Four spins coupled to two boson modes

X and Z are Pauli matrices, a string is a product of them, and a₁ and a₂ annihilate bosons. Enclose the lowest eigenvalue E₀ of
  (a) H = −2Z₁Z₂ + Z₂Z₄ − 3X₁ − 3X₂ − 3X₃ − 3X₄ + a₁†a₁ + (a₁ + a₁†)(Z₁ + Z₂ + 2Z₃ + 2Z₄) + 4a₂†a₂ + (a₂ + a₂†)(Z₂ − Z₄)
  (b) H = Z₁Z₂ − Z₂Z₄ − X₁ − 2X₂ − 3X₃ − X₄ + 4a₁†a₁ + (a₁ + a₁†)(Z₁ + Z₂ + Z₃ + Z₄) + a₂†a₂ + (a₂ + a₂†)(Z₂ + Z₄)
  (c) H = −Z₁Z₂ + Z₂Z₄ − 2X₁ − X₂ − 2X₃ − 2X₄ + 4a₁†a₁ + (a₁ + a₁†)(2Z₁ + Z₂ + 2Z₃ + Z₄) + 4a₂†a₂ + (a₂ + a₂†)(Z₂ + Z₄)

Bounds are rounded outwards (lower ones down, upper ones up). Percentages come from the rounded numbers as printed.

(a) A mode of frequency ω that couples to a spin operator Q has ωa†a + (a + a†)Q = ω(a + Q/ω)†(a + Q/ω) − Q²/ω. The first term is nonnegative, and is dropped. Here Q²/ω is
  (Z₁ + Z₂ + 2Z₃ + 2Z₄)²/1 = 10 + 2Z₁Z₂ + 4Z₁Z₃ + 4Z₁Z₄ + 4Z₂Z₃ + 4Z₂Z₄ + 8Z₃Z₄, for a₁
  (Z₂ − Z₄)²/4 = 1/2 − (1/2)Z₂Z₄, for a₂
so H ≥ −21/2 + K, with K = −4Z₁Z₂ − (5/2)Z₂Z₄ − 3X₁ − 3X₂ − 3X₃ − 3X₄ − 4Z₁Z₃ − 4Z₁Z₄ − 4Z₂Z₃ − 8Z₃Z₄. On any set of mutually anticommuting strings P, Σ⟨P⟩² ≤ 1, because the operator Σ⟨P⟩P has the mean Σ⟨P⟩² and squares to that same number. These inequalities can be added with weights. The weighted sets
  3 × {Z₁Z₂, X₁}
  2 × {X₁, Z₁Z₃}
  1 × {X₃, Z₁Z₃}
  3 × {X₂, Z₂Z₃}
  3 × {X₄, Z₁Z₄}
  2 × {Z₂Z₄, X₂}
  4 × {X₃, Z₃Z₄}
  2 × {X₄, Z₃Z₄}
add up to 3⟨Z₁Z₂⟩² + 2⟨Z₂Z₄⟩² + 5⟨X₁⟩² + 5⟨X₂⟩² + 5⟨X₃⟩² + 5⟨X₄⟩² + 3⟨Z₁Z₃⟩² + 3⟨Z₁Z₄⟩² + 3⟨Z₂Z₃⟩² + 6⟨Z₃Z₄⟩² ≤ 20. By Cauchy–Schwarz, with each squared coupling divided by its coefficient in that sum,
  ⟨K⟩² ≤ 20·(16/3 + (25/4)/2 + 9/5 + 9/5 + 9/5 + 9/5 + 16/3 + 16/3 + 16/3 + 64/6) = 1693/2,
so E₀ ≥ −21/2 − √3386/2 ≥ −39.5947.

For an upper bound, give the spins (⟨Z⟩, ⟨X⟩) = (−0.96, 0.28), (−0.96, 0.28), (−1, 0), (−1, 0), so that ⟨Q⟩ is −5.92 for a₁ and 0.04 for a₂. A coherent state with a = −⟨Q⟩/ω adds −⟨Q⟩²/ω, and ⟨H⟩ = −2·(−0.96)·(−0.96) + (−0.96)·(−1) − 3·0.28 − 3·0.28 − 35.0464 − 0.25·0.0016 = −37.61.

Hence −39.5947 ≤ E₀ ≤ −37.61, a gap of 5.3% of the trial energy's depth below the mean over all spin states with no bosons (at 0).

(b) Here Q²/ω is
  (Z₁ + Z₂ + Z₃ + Z₄)²/4 = 1 + (1/2)Z₁Z₂ + (1/2)Z₁Z₃ + (1/2)Z₁Z₄ + (1/2)Z₂Z₃ + (1/2)Z₂Z₄ + (1/2)Z₃Z₄, for a₁
  (Z₂ + Z₄)²/1 = 2 + 2Z₂Z₄, for a₂
so H ≥ −3 + K, with K = (1/2)Z₁Z₂ − (7/2)Z₂Z₄ − X₁ − 2X₂ − 3X₃ − X₄ − (1/2)Z₁Z₃ − (1/2)Z₁Z₄ − (1/2)Z₂Z₃ − (1/2)Z₃Z₄. The weighted sets
  2 × {Z₁Z₂, X₁}
  3 × {X₃, Z₁Z₃}
  3 × {X₃, Z₂Z₃}
  2 × {X₁, Z₁Z₄}
  8 × {Z₂Z₄, X₂}
  4 × {Z₂Z₄, X₄}
  3 × {X₃, Z₃Z₄}
add up to 2⟨Z₁Z₂⟩² + 12⟨Z₂Z₄⟩² + 4⟨X₁⟩² + 8⟨X₂⟩² + 9⟨X₃⟩² + 4⟨X₄⟩² + 3⟨Z₁Z₃⟩² + 2⟨Z₁Z₄⟩² + 3⟨Z₂Z₃⟩² + 3⟨Z₃Z₄⟩² ≤ 25. By Cauchy–Schwarz,
  ⟨K⟩² ≤ 25·((1/4)/2 + (49/4)/12 + 1/4 + 4/8 + 9/9 + 1/4 + (1/4)/3 + (1/4)/2 + (1/4)/3 + (1/4)/3) = 4225/48,
so E₀ ≥ −3 − 65√3/12 ≥ −12.3820.

For an upper bound, give the spins (⟨Z⟩, ⟨X⟩) = (0.28, 0.96), (0.96, 0.28), (0.28, 0.96), (0.96, 0.28), so that ⟨Q⟩ is 2.48 for a₁ and 1.92 for a₂. Then ⟨H⟩ = 0.28·0.96 − 0.96·0.96 − 0.96 − 2·0.28 − 3·0.96 − 0.28 − 0.25·6.1504 − 3.6864 = −10.5568.

Hence −12.3820 ≤ E₀ ≤ −10.5568, a gap of 17% of the trial energy's depth below the mean over all spin states with no bosons (at 0).

(c) Here Q²/ω is
  (2Z₁ + Z₂ + 2Z₃ + Z₄)²/4 = 5/2 + Z₁Z₂ + 2Z₁Z₃ + Z₁Z₄ + Z₂Z₃ + (1/2)Z₂Z₄ + Z₃Z₄, for a₁
  (Z₂ + Z₄)²/4 = 1/2 + (1/2)Z₂Z₄, for a₂
so H ≥ −3 + K, with K = −2Z₁Z₂ − 2X₁ − X₂ − 2X₃ − 2X₄ − 2Z₁Z₃ − Z₁Z₄ − Z₂Z₃ − Z₃Z₄. The weighted sets
  2 × {Z₁Z₂, X₁}
  2 × {X₃, Z₁Z₃}
  1 × {X₂, Z₂Z₃}
  1 × {X₄, Z₁Z₄}
  1 × {X₄, Z₃Z₄}
add up to 2⟨Z₁Z₂⟩² + 2⟨X₁⟩² + ⟨X₂⟩² + 2⟨X₃⟩² + 2⟨X₄⟩² + 2⟨Z₁Z₃⟩² + ⟨Z₁Z₄⟩² + ⟨Z₂Z₃⟩² + ⟨Z₃Z₄⟩² ≤ 7. By Cauchy–Schwarz,
  ⟨K⟩² ≤ 7·(4/2 + 4/2 + 1 + 4/2 + 4/2 + 4/2 + 1 + 1 + 1) = 98,
so E₀ ≥ −3 − 7√2 ≥ −12.8995.

For an upper bound, give the spins (⟨Z⟩, ⟨X⟩) = (−0.96, 0.28), (−0.96, 0.28), (−0.96, 0.28), (−0.8, 0.6), so that ⟨Q⟩ is −5.6 for a₁ and −1.76 for a₂. Then ⟨H⟩ = −(−0.96)·(−0.96) + (−0.96)·(−0.8) − 2·0.28 − 0.28 − 2·0.28 − 2·0.6 − 0.25·31.36 − 0.25·3.0976 = −11.368.

Hence −12.8995 ≤ E₀ ≤ −11.368, a gap of 13% of the trial energy's depth below the mean over all spin states with no bosons (at 0).